One proton and three neutrons in the 0f7/2 shell with J = 0 and J = 2 pairing: bounds on the lowest T = 1 level

One proton and three neutrons occupy one j = 7/2 orbit, a finite basis of 16 states, as in the simplest model of ⁴⁴Sc on a ⁴⁰Ca core. In MeV,
H = −n₀ − 0.25 n₂,
where n_J counts the pairs of angular momentum J = 0, …, 7 (isospin 1 for even J, 0 for odd). Bound E, the lowest of the 34 levels with isospin T = 1 and any total spin I.

Bounds are rounded outwards (lower ones down, upper ones up). Gaps and percentages come from the printed numbers.

⟨H⟩ depends only on the mean n_J ≥ 0, so minimizing it under any conditions that every state obeys bounds E from below. There are 4·3/2 = 6 pairs, so E ≥ 6·(−1) = −6. Written as a sum over pairs, T² fixes Y = n₀ + n₂ + n₄ + n₆ at T(T + 1)/2 + 3·4·2/8 = 4. These sum rules give −4.00, at n₀ = 4 and n₁ = 2.

The square of the rank-k multipole operator (k = 1, …, 7) can't be negative. Recoupled into pairs, it is G_k = 4 + 2 Σ R_k(J) n_J ≥ 0, with R_k(J) = −8(−1)^J{7/2 7/2 J; 7/2 7/2 k} (a 6j symbol). The isovector one (k ≥ 1) is G′_k = 12 + 2 (Σ_(J even) − 3 Σ_(J odd)) R_k(J) n_J ≥ 0. The SO(5) quasi-spin Casimir gives n₀ = [(4 − v)(18 − v)/4 + t(t + 1) − 2]/8 at seniority v and reduced isospin t. State counting allows (v, t) = (2, 1), (2, 0) and (4, 1), with n₀ = 1, 3/4 and 0, so n₀ ≤ 1.

Of these 15 inequalities the minimum violates six. Each step imposes the violated one that raises the bound most. Only the closest runners-up are named, and bounds come from the unrounded minima.
1. Imposing n₀ ≤ 1 gives E ≥ −1.75, at n₀ = 1, n₁ = 2 and n₂ = 3. In its place, G₃ (which was −6.5) would give −3.17, G₅ (which was −4.2) would give −3.38 and G₇ (which was −0.89) would give −3.56.
2. G₁ = 4 − (126 n₀ + 118 n₁ + 102 n₂ + 78 n₃ + 46 n₄ + 6 n₅ − 42 n₆ − 98 n₇)/63 is −6.60 there. Imposing G₁ ≥ 0 gains nothing, but moves the minimum to n₀ = 1, n₁ = 2/27, n₂ = 3 and n₇ = 52/27.
3. G′₁ = 12 − (126 n₀ − 354 n₁ + 102 n₂ − 234 n₃ + 46 n₄ − 18 n₅ − 42 n₆ + 294 n₇)/63 is −24/7 there. Imposing G′₁ ≥ 0 gives E ≥ −1.66, at n₀ = 1, n₁ ≈ 0.324, n₂ = 21/8, n₆ = 3/8 and n₇ ≈ 1.68. In its place, G₇ (which was −0.68) would give −1.67.
Now all 15 hold. The linear program's multipliers give a certificate, in which no term after the first is negative in this sector. Using Σ n_J = 6,
H = −53/32 + (11/72) n₄ + (17/24) (1 − n₀) + (21/256) G₁ + (7/256) G′₁ − (7/96) (Y − 4) ≥ −53/32.
Leaving out one group at a time, the linear program falls to −2.19 without seniority, to −1.75 without the odd-rank G_k and to −1.67 without the G′_k, and can spare the even-rank G_k.

Trial states in this sector bound E from above. The best T = 1 vector in 42 determinants (40 ms), with n_J ≈ 0.99, 0.06, 1.24, 0.47, 0.69, 0.88, 1.08, 0.60, gives E ≤ −1.29. The best vector's excess of 0.37 MeV over −1.66 comes from the certificate's terms (multiplier times value in the unrounded state), led by (7/256)·7.78 for G′₁ (57%), (11/72)·0.693 for n₄ (29%) and (21/256)·0.381 for G₁ (8%). The other 6% is rounding and smaller terms.

For O of the form a†a†a† (T1) or a†a†a (T2), the three-body terms of O†O + OO† ≥ 0 cancel, which leaves 37 matrix conditions on the n_J, of size ≤ 8. Step 3 violates seven, above all T2 at rank 7/2 and isospin 1/2. That one implies −65 n₀ + 259 n₁ − 32 n₂ + 144 n₃ + 18 n₄ + 45 n₅ + 59 n₆ − 22 n₇ ≥ 0, where step 3 has −80, and this cut alone gives −1.59. With all 37, a minimum (uncertified) has n_J ≈ 1.00, 0.55, 2.19, 0.05, 0.05, 0.00, 0.76, 1.40.
conditions | E ≥ | gap | time
sum rules | −4.00 | 279% | <1 ms
linear program | −1.66 | 38% | 2 ms
+ T1 | −1.66 | 38% | 30 ms
+ T2 | −1.55 | 27% | 80 ms
Gaps to the upper bound are shares of the 0.97 MeV of binding below −0.32, the mean energy of all T = 1 states. So −1.55 ≤ E ≤ −1.29 MeV, with the lower bound from the T2 row, whose own certificate isn't printed.

At fixed I, Σ J(J + 1) n_J is fixed too, and each spin gets its own two lower bounds and upper bound. Here are eight of them.
I | levels | linear program | + T1, T2 | E ≤
1 | 3 | −1.47 | −1.38 | −0.87
2 | 3 | −1.63 | −1.54 | −1.29
3 | 5 | −1.42 | −1.35 | −0.91
4 | 4 | −1.56 | −1.48 | −1.10
5 | 5 | −1.33 | −1.26 | −0.93
6 | 4 | −1.44 | −1.34 | −1.11
7 | 4 | −1.19 | −1.11 | −0.88
8 | 2 | −0.57 | −0.52 | −0.27
The lowest T = 1 level lies at or below −1.29. Run on all 11 possible spins, listed or not, the linear program leaves I ≤ 6 for it, the least bound among the rest being −1.19 at I = 7. Adding T1 and T2 leaves I = 1, 2, 3, 4 or 6, the least bound among the rest being −1.26 at I = 5. The least of all the spins' bounds, at I = 2, sharpens the result to E ≥ −1.54 MeV.